Order of two Bloch levels at Γ in a rectangular lattice with plane group pg

A particle in the infinite continuum has H = −∇² + V, with

V = 0.8 C₁ − 0.6 C₂ + 0.5 C₃
C₁ = cos x
C₂ = sin x sin y
C₃ = sin 2x cos y

The coordinates are the phases bᵢ·r of the cell's reciprocal basis, so ∇² = ∂x² + 2∂y², with energies in units of ħ²b₁²/2m. Reciprocal vectors G = (h, j) have integer entries, and |G|² = h² + 2j².

At Bloch vector k = (0, 0), sector A is odd under (x, y) → (−x, y + π). Sector B is even under (−x, y + π). Bound their lowest levels, E_A and E_B, and Δ = E_B − E_A.

Bounds are rounded outwards (lower ones down, upper ones up). Percentages, and bounds on Δ for this V, come from the printed numbers.

Term by term V ≥ −(0.8×1 + 0.6×1 + 0.5×1) = −1.9, and subdividing the cell proves V ≥ v = −1.25.

Sector A has symmetrized waves of kinetic energy 1, 2, 2, …, of which nine are needed.

function | kinetic energy t | mean square
f₁ = sin x | 1 | 1/2
f₂ = sin y | 2 | 1/2
f₃ = cos x cos y | 3 | 1/4
f₄ = cos x sin y | 3 | 1/4
f₅ = sin 2x | 4 | 1/2
f₆ = cos 2x sin y | 6 | 1/4
f₇ = sin x cos 2y | 9 | 1/4
f₈ = cos 3x cos y | 11 | 1/4
f₉ = sin 2x sin 2y | 12 | 1/4

C₁f₁ = (1/2) f₅
C₂f₁ = (1/2) f₂ − (1/2) f₆
C₃f₁ = (1/2) f₃ − (1/2) f₈
Vf₁ = −0.3 f₂ + 0.25 f₃ + 0.4 f₅ + 0.3 f₆ − 0.25 f₈
C₁f₂ = f₄
C₂f₂ = (1/2) f₁ − (1/2) f₇
C₃f₂ = (1/2) f₉
Vf₂ = −0.3 f₁ + 0.8 f₄ + 0.3 f₇ + 0.25 f₉

So f₁ has energy θ = 1, and squared couplings (after normalization) w₂ = 0.3² = 0.09, w₃ = 0.25²/2 = 0.03125, w₅ = 0.4² = 0.16, w₆ = 0.3²/2 = 0.045 and w₈ = 0.25²/2 = 0.03125. Orthogonal to f₁ and f₂, H ≥ t + v ≥ 2 − 1.25 = 0.75. So E = 0.749 is a lower bound if the Schur complement of H − E on f₁ and f₂ is nonnegative. Each other function lowers that by at most the product of its couplings over t + v − E, which leaves 1/2 × [[a, b], [b, c]], with
a = 0.251 − 0.03125/1.001 − 0.16/2.001 − 0.045/4.001 − 0.03125/9.001 ≥ 0.1251
c = 1.251 − 0.32/1.001 − 0.045/7.001 − 0.03125/10.001 ≥ 0.9217
b = −0.3
As a > 0 and ac ≥ b², E_A ≥ 0.749. From above, f₁ + u f₂ has energy (1 − 0.6 u + 2 u²)/(1 + u²), and u = 0.28 gives E_A ≤ 0.917.

Sector B starts at t = 0, 1, 3, …, of which eight are needed.

function | t | mean square
g₁ = 1 | 0 | 1
g₂ = cos x | 1 | 1/2
g₃ = sin x sin y | 3 | 1/4
g₄ = sin x cos y | 3 | 1/4
g₅ = cos 2x | 4 | 1/2
g₆ = sin 2x sin y | 6 | 1/4
g₇ = sin 2x cos y | 6 | 1/4
g₈ = sin 3x cos y | 11 | 1/4

C₁g₁ = g₂
C₂g₁ = g₃
C₃g₁ = g₇
Vg₁ = 0.8 g₂ − 0.6 g₃ + 0.5 g₇
C₁g₂ = (1/2) g₁ + (1/2) g₅
C₂g₂ = (1/2) g₆
C₃g₂ = (1/2) g₄ + (1/2) g₈
Vg₂ = 0.4 g₁ + 0.25 g₄ + 0.4 g₅ − 0.3 g₆ + 0.25 g₈

Here θ = 0, and w₂ = 0.8²/2 = 0.32, w₃ = 0.6²/4 = 0.09 and w₇ = 0.5²/4 = 0.0625. Keeping g₁ and g₂, with E = −0.315 below 3 − 1.25:
a = 0.315 − 0.09/2.065 − 0.0625/5.065 ≥ 0.259
c = 0.6575 − 0.015625/2.065 − 0.08/3.065 − 0.0225/5.065 − 0.015625/10.065 ≥ 0.6178
b = 0.4
As a > 0 and ac ≥ b², E_B ≥ −0.315. From above, g₁ + u g₂ has energy (0.8 u + 0.5 u²)/(1 + 0.5 u²), and u = −0.64 gives E_B ≤ −0.254.

So far −1.232 ≤ Δ ≤ −1.003, which already puts B lower. Now let P project on a sector's n functions of least kinetic energy, listed above or not. Ritz's upper bound ignores the rest. Schur's lower bound keeps the couplings to them, but lowers V to −1.25 among them. Aronszajn's lowers W = V + 1.25 ≥ 0 to WP(PWP)⁻¹PW, and also bounds the second level, which Temple's inequality needs.

sector | n | Ritz (upper) | Schur | Aronszajn | Temple | (upper − best lower)/splitting | time
A | 1 | 1.00 | 0.51 | 0.57 | no bound | 38% | 3 ms
A | 3 | 0.92 | 0.75 | 0.79 | 0.38 | 12% | 3 ms
A | 8 | 0.8300 | 0.8252 | 0.8253 | 0.7840 | 0.42% | 5 ms
A | 18 | 0.825823 | 0.825763 | 0.825764 | 0.824741 | 0.0053% | 4 ms
A | 42 | 0.82576732 | 0.82576731 | 0.82576731 | 0.82576718 | 8.9×10⁻⁷% | 7 ms
B | 1 | 0.00 | −0.73 | −0.58 | −0.98 | 52% | 3 ms
B | 4 | −0.279 | −0.302 | −0.300 | −0.348 | 1.9% | 4 ms
B | 9 | −0.29562 | −0.29650 | −0.29647 | −0.30162 | 0.076% | 4 ms
B | 21 | −0.2963961 | −0.2963979 | −0.2963979 | −0.2964240 | 0.00016% | 5 ms

Hence −1.12216522 ≤ Δ ≤ −1.12216341, and B is lower. Among all the levels at this k (uncertified), E_A is band 2 and E_B is band 1.

First-order perturbation theory gives Δ = −1. Second order gives 1 − 0.09/1 − 0.03125/2 − 0.16/3 − 0.045/5 − 0.03125/10 ≈ 0.8289 for A, which is provably too high, by about 0.28% of |Δ|. For B it gives 0 − 0.32/1 − 0.09/3 − 0.0625/6 ≈ −0.3604, which is provably too low, by about 5.7% of |Δ|.

With λV in place of V, the two unrounded second-order sums predict Δ ≈ −1 − 0.1893 λ².

λ | predicted | certified Δ
−1 | −1.19 | [−1.13, −1.12]
0.25 | −1.01 | [−1.02, −1.01]
0.5 | −1.05 | [−1.05, −1.04]
1 | −1.19 | [−1.13, −1.12]
2 | −1.76 | [−1.22, −1.21]
4 | −4.03 | [−1.14, −1.13]